Consistent marginals for the spin-1 XX chain with off-diagonal exchange

Each site n ∈ ℤ has a spin Sₙ of length 1 (ħ = 1), and

H = Σₙ [−(SˣₙSˣₙ₊₁ + SʸₙSʸₙ₊₁) + 0.5 (SᶻₙSˣₙ₊₁ + SˣₙSᶻₙ₊₁)].

Bound the ground-state energy per site, e, by requiring a cluster's density matrix to look translation invariant.

Gaps and percentages come from the printed, rounded numbers, unless stated otherwise.

On S₁S₂S₃, sharing each term equally among its copies gives

K = −(1/2) (Sˣ₁Sˣ₂ + Sʸ₁Sʸ₂ + Sˣ₂Sˣ₃ + Sʸ₂Sʸ₃) + (1/4) (Sᶻ₁Sˣ₂ + Sˣ₁Sᶻ₂ + Sᶻ₂Sˣ₃ + Sˣ₂Sᶻ₃),

whose translates add up to H. The lowest of the 27 levels of K is −1.41882. So e ≥ −1.4189 (bounds are verified and rounded outwards). Averaged over translations, the true state has the same reduced density matrix (marginal) on S₁S₂ and S₂S₃, and minimizing ⟨K⟩ under that condition raises the bound to −1.4039. To see what matters, each row below requires one more operator to have the same mean on all its copies in the cluster. Each was picked for its gain and simplicity, from up to 13 tried at that step.

operator | copies' means in the previous optimal density matrix | e ≥ | part of the full gain so far | lost if only this row is dropped (from unrounded values)
(Sᶻₙ)² | 0.490, 0.562, 0.490 | −1.4138 | 34% | 4%
SᶻₙSˣₙ₊₁ | −0.393, −0.317 | −1.4093 | 64% | 50%
SᶻₙSˣₙ₊₁ + SˣₙSᶻₙ₊₁ | −0.681, −0.716 | −1.4079 | 73% | 27%
(Sˣₙ)² | 0.799, 0.785, 0.799 | −1.4065 | 83% | 12%
(Sᶻₙ)²(Sˣₙ₊₁)² | 0.428, 0.437 | −1.4051 | 92% | 8%
(Sˣₙ)²(Sᶻₙ₊₁)² | 0.437, 0.428 | −1.4039 | 100% | 8%

The multipliers of these conditions add terms that cancel between translates. Rounded, they give the certificate

K′ = −0.5 (Sˣ₁Sˣ₂ + Sʸ₁Sʸ₂) − 0.5 (Sˣ₂Sˣ₃ + Sʸ₂Sʸ₃) + 0.46 (Sᶻ₁Sˣ₂ + Sˣ₁Sᶻ₂) + 0.04 (Sᶻ₂Sˣ₃ + Sˣ₂Sᶻ₃) + 0.12 (Sᶻ₁)² − 0.24 (Sᶻ₂)² + 0.12 (Sᶻ₃)² − 0.42 Sᶻ₁Sˣ₂ + 0.42 Sᶻ₂Sˣ₃ + 0.1 (Sˣ₁)² − 0.2 (Sˣ₂)² + 0.1 (Sˣ₃)² − 0.3 (Sᶻ₁)²(Sˣ₂)² + 0.3 (Sᶻ₂)²(Sˣ₃)² + 0.3 (Sˣ₁)²(Sᶻ₂)² − 0.3 (Sˣ₂)²(Sᶻ₃)².

The lowest of the 27 levels of K′ is −1.40394. So e ≥ −1.4040. The last row's −1.4039 uses the multipliers before rounding, in a separate certificate.

Matrix-product states of bond dimension χ give e ≤ −1.317 (χ = 2) and −1.321 (χ = 4 to 32). The best product state found has −1.207, so the correlation energy is about 0.114. The table's three lower bounds impose no condition, equal means for the terms of H, and equal marginals. The gap from the third to −1.321 is given relative to the correlation energy.

cluster | states | no condition | terms of H | marginals | gap | time
S₁S₂ | 9 | −1.673 | −1.673 | −1.673 | 309% | 0.01 s
S₁S₂S₃ | 27 | −1.4189 | −1.4189 | −1.4039 | 73% | 0.02 s
S₁…S₄ | 81 | −1.388 | −1.36801 | −1.362 | 36% | 0.1 s

Hence −1.362 ≤ e ≤ −1.321. The lower bound comes from the marginals on S₁…S₄, by a separate certificate that is not printed. On S₁…S₄, operators outside H close 13% of the gap left at −1.36801.

uncertified mean | optimum on 3 spins | on 4 | trial state
SˣₙSˣₙ₊₁ + SʸₙSʸₙ₊₁ | 1.063 | 1.012 | 0.954
SᶻₙSˣₙ₊₁ + SˣₙSᶻₙ₊₁ | −0.682 | −0.698 | −0.737
(Sᶻₙ)² | 0.526 | 0.549 | 0.562
SᶻₙSˣₙ₊₁ | −0.341 | −0.349 | −0.368
(Sˣₙ)² | 0.787 | 0.802 | 0.859
(Sᶻₙ)²(Sˣₙ₊₁)² | 0.437 | 0.462 | 0.498
(Sˣₙ)²(Sᶻₙ₊₁)² | 0.437 | 0.462 | 0.498

The optimum has entropy under 0.01 bits on S₁S₂S₃ but 1.43 on S₁S₂, a drop that no translation-invariant state can have. On S₁…S₄ the drop is 1.4 bits.

With coefficient g on O = SᶻₙSˣₙ₊₁ + SˣₙSᶻₙ₊₁, equal marginals within S₁…S₄ and freshly optimized trial states with χ ≤ 16 give:

g | e ≥ | e ≤ | product state | gap | ⟨O⟩ at the optimum | in the trial state
0.25 | −1.223 | −1.171 | −1.059 | 46% | −0.393 | −0.438
0.5 | −1.362 | −1.321 | −1.207 | 36% | −0.698 | −0.737
0.75 | −1.561 | −1.526 | −1.401 | 28% | −0.872 | −0.886
1 | −1.791 | −1.759 | −1.618 | 23% | −0.965 | −0.963
1.5 | −2.299 | −2.260 | −2.081 | 22% | −1.051 | −1.032